Bounds on ground-state correlations in the attractive Hubbard model on the square lattice of staggered dimers at n = 3/4

Spin-½ electrons move on an infinite two-dimensional lattice with sites A and B in each cell. Each cell's bonds, with the far end's cell offset in brackets, are of three types:
  α (dimers): A–B, with t = 1
  β (between dimers): B–A(1,0), B–A(0,1), with t = 0.5
  γ (between dimers): B–A(1,1), with t = 0.5
Each site has four bonds.

  H = −Σ_bonds t T_ij + Σ_sites U d_i,

with T_ij = Σ_σ (c†_iσ c_jσ + h.c.), n_i = n_i↑ + n_i↓ and d_i = n_i↑ n_i↓. Here U = −4. There are n = 3/4 electrons per site, or 3/2 per cell, and e is the ground-state energy per site. What can be proved about ⟨d(A00)⟩ and ⟨S(B00)·S(A11)⟩, with S_i the spin at i, and about other local means, in any ground state averaged over the translations and point symmetries of H? Sites are named by position, so B10 is site B of cell (1,0).

Bounds and proved ranges are rounded outwards (lower ends down, upper ends up), and a tiny safety margin can shift even round values. Percentages and ratios come from the printed numbers.

Averaging also over spin rotations changes none of the means bounded here. The state's expectation values (moments) have the given density, and obey four more kinds of constraint. Minimizing and maximizing a mean over all symmetric moments that do so is a semidefinite program, whose dual certifies the range.

Positivity: ⟨O†O⟩ ≥ 0 for every O on one bond, and for all linear combinations of the following. Operators are taken from windows: those of radius 0 to 2, counted in bonds, around the site A00 hold 1, 5 and 13 sites. The largest supplies c_i; b_i. That of radius 1 supplies S_i; {n_i, n_i²}; c_i c_i; c†_i c_j; c_i c_j; ñ_i c_j; S_i c_j; c†_i c_j c_j; S_i S_j; S_i c_l; ñ_i c_l. Here a pair i, j is a bond; l is two bonds from i; ñ_i = n_i − 1; b_iσ = (2n_i,−σ − 1)c_iσ. Adjoints and all spin components are included. Positivity is also imposed for all O on the sites A00 B00 A01, A00 B00 A11, B00 A01 A11 and B00 A01 A10. These involve 774 moments and give e ≥ −2.020.

Energy: a ground state lies below every trial state. Uncorrelated sites, filled at random so as to minimize just the on-site terms, have energy −1.5. A BCS state (on-site pair amplitudes up to 0.40) gives e ≤ −1.875. Separate strips holding 7/8 of the bonds, in matrix-product states of bond dimension 120, give e ≤ −1.910. So the moments' energy is held below −1.910.

Stationarity: ⟨[H, O]⟩ = 0 for every number-conserving O. A search among O of low degree gave twelve independent equations with no new moments, raising the bound to −2.017. Examples follow. We write P_ij = c†_i↑ c†_i↓ c_j↓ c_j↑ + h.c., X_ij = Σ_σ (c†_iσ c_jσ + h.c.) n_i,−σ, Y_ij = Σ_σ (c†_iσ c_jσ + h.c.)(n_i,−σ − n_j,−σ)², S_ij = ½ c†_i σ c_j + h.c. (σ being the Pauli matrices) and R_kij = c†_k↑ c†_k↓ (c_i↓ c_j↑ + c_j↓ c_i↑) + h.c.
O = Σ_σ n_i,−σ c†_iσ c_jσ − h.c., with i = B00, j = A00, gives after merging equivalent terms
  4⟨d(A00)⟩ − ⟨n(A00) n(B00)⟩ + 4⟨S(A00)·S(B00)⟩ + 2⟨P(A00,B00)⟩ − 2⟨Y(A00,B00)⟩ + ⟨X(A00,A01)⟩ + 0.5⟨X(A00,A11)⟩ − 0.5⟨n(B00) T(A00,A01)⟩ + 2⟨S(B00)·S(A00,A01)⟩ + ⟨R(B00,A00,A01)⟩ − 0.25⟨n(B00) T(A00,A11)⟩ + ⟨S(B00)·S(A00,A11)⟩ + 0.5⟨R(B00,A00,A11)⟩ = 0.
Without stationarity, the moments found at the lowest and highest ⟨d(A00)⟩ make it −1.14 and 1.41.
O = Σ_σ n_i,−σ c†_iσ c_jσ − h.c., with i = A11, j = B01, gives after merging equivalent terms
  2⟨d(A01)⟩ + 0.5⟨X(A01,A11)⟩ + ⟨X(A11,A01)⟩ − 0.5⟨n(B01) n(A11)⟩ + 2⟨S(B01)·S(A11)⟩ + ⟨P(B01,A11)⟩ − 2⟨Y(B01,A11)⟩ + 0.5⟨X(A02,A11)⟩ − 0.5⟨n(A11) T(B01,B11)⟩ + 2⟨S(A11)·S(B01,B11)⟩ + ⟨R(A11,B01,B11)⟩ − 0.25⟨n(A11) T(B00,B01)⟩ + ⟨S(A11)·S(B00,B01)⟩ + 0.5⟨R(A11,B00,B01)⟩ − 0.25⟨n(A11) T(B01,B10)⟩ + ⟨S(A11)·S(B01,B10)⟩ + 0.5⟨R(A11,B01,B10)⟩ = 0.
Without stationarity, the moments found at the lowest and highest ⟨d(A00)⟩ make it −0.38 and 0.62.
O = Σ_σ n_i,−σ c†_iσ c_jσ − h.c., with i = A11, j = B00, gives after merging equivalent terms
  2⟨d(A00)⟩ + ⟨X(B00,B01)⟩ + ⟨X(A11,A00)⟩ − 0.5⟨n(B00) n(A11)⟩ + 2⟨S(B00)·S(A11)⟩ + ⟨P(B00,A11)⟩ − 2⟨Y(B00,A11)⟩ − 0.5⟨n(A11) T(B00,B01)⟩ + 2⟨S(A11)·S(B00,B01)⟩ + ⟨R(A11,B00,B01)⟩ − 0.5⟨n(A11) T(B00,B11)⟩ + 2⟨S(A11)·S(B00,B11)⟩ + ⟨R(A11,B00,B11)⟩ = 0.
Without stationarity, the moments found at the lowest and highest ⟨d(A00)⟩ make it −0.57 and 0.61.

Stability: the state is a ground state of H − μN for some chemical potential μ, so ⟨O†[H − μN, O]⟩ ≥ 0. This is imposed for linear combinations of one-site operators from the window of radius 1. Since μ is unknown, they have to conserve N. For Hermitian O it is the sum rule ⟨[O, [H, O]]⟩ ≥ 0:
  O = d(A11) gives ⟨X(A11,B11)⟩ + ⟨X(B01,A11)⟩ + 0.5⟨X(B00,A11)⟩ ≥ 0;
  O = n(A11) gives ⟨T(A11,B11)⟩ + ⟨T(B01,A11)⟩ + 0.5⟨T(B00,A11)⟩ ≥ 0.

The table has the proved ranges as constraints are added, and then as some are weakened again.
constraints | ⟨d(A00)⟩ | ⟨S(B00)·S(A11)⟩ | seconds
single bonds and energy | 0.057 to 0.371 | −0.467 to 0.136 | 0.1
positivity and energy | 0.207 to 0.346 | −0.110 to 0.032 | 3
+ stationarity | 0.223 to 0.317 | −0.085 to 0.028 | 3
+ stability | 0.223 to 0.317 | −0.085 to 0.028 | 3
all four, with the mean-field ceiling −1.875 | 0.210 to 0.324 | −0.098 to 0.034 | 3
no energy ceiling | 0.000 to 0.376 | −0.508 to 0.188 | 3
no energy ceiling and no stability | 0.000 to 0.376 | −0.539 to 0.188 | 2
For ⟨d(A00)⟩, stationarity narrows the range by 32%. With no ceiling it is 4.0 times as wide. For ⟨S(B00)·S(A11)⟩, stationarity narrows the range by 20%. With no ceiling it is 6.2 times as wide.

With all constraints, the proved ranges are these, beside uncertified values.
mean | bonds apart | proved range | best trial state | mean field
⟨d(A00)⟩ | 0 | 0.223 to 0.317 | 0.302 | 0.296
⟨T(A00,B00)⟩ | 1 | 0.490 to 1.183 | 1.011 | 0.824
⟨T(B00,A11)⟩ | 1 | −0.109 to 0.960 | 0.267 | 0.372
⟨T(B00,A10)⟩ | 1 | 0.053 to 0.842 | 0.259 | 0.372
⟨T(B00,B11)⟩ | 2 | −0.450 to 0.596 | 0.053 | 0.051
⟨T(B00,B10)⟩ | 2 | −0.132 to 0.403 | 0.087 | 0.091
⟨S(B00)·S(A11)⟩ | 1 | −0.085 to 0.028 | −0.007 | −0.013
⟨S(A00)·S(B00)⟩ | 1 | −0.113 to −0.021 | −0.073 | −0.068
⟨S(B00)·S(A10)⟩ | 1 | −0.070 to 0.019 | −0.008 | −0.013
⟨n(B00) n(A11)⟩ | 1 | 0.031 to 1.178 | 0.529 | 0.545
⟨n(B00) n(A10)⟩ | 1 | 0.047 to 1.086 | 0.491 | 0.545
⟨n(A00) n(B00)⟩ | 1 | 0.064 to 0.873 | 0.154 | 0.483
⟨n(B00) n(B11)⟩ | 2 | 0.021 to 1.259 | 0.559 | 0.563
⟨n(B01) n(B10)⟩ | 2 | 0.003 to 1.294 | 0.557 | 0.563
⟨n(B00) n(B10)⟩ | 2 | 0.066 to 1.198 | 0.555 | 0.563
⟨P(B00,A10)⟩ | 1 | −0.418 to 0.542 | 0.179 | 0.328

The sign of the spin correlation is antiferromagnetic for ⟨S(A00)·S(B00)⟩, and left open for ⟨S(B00)·S(A11)⟩ and ⟨S(B00)·S(A10)⟩. The ranges exclude none of the mean-field values. The energy itself is known to 26% of the 0.410 gained over the uncorrelated sites: −2.017 ≤ e ≤ −1.910.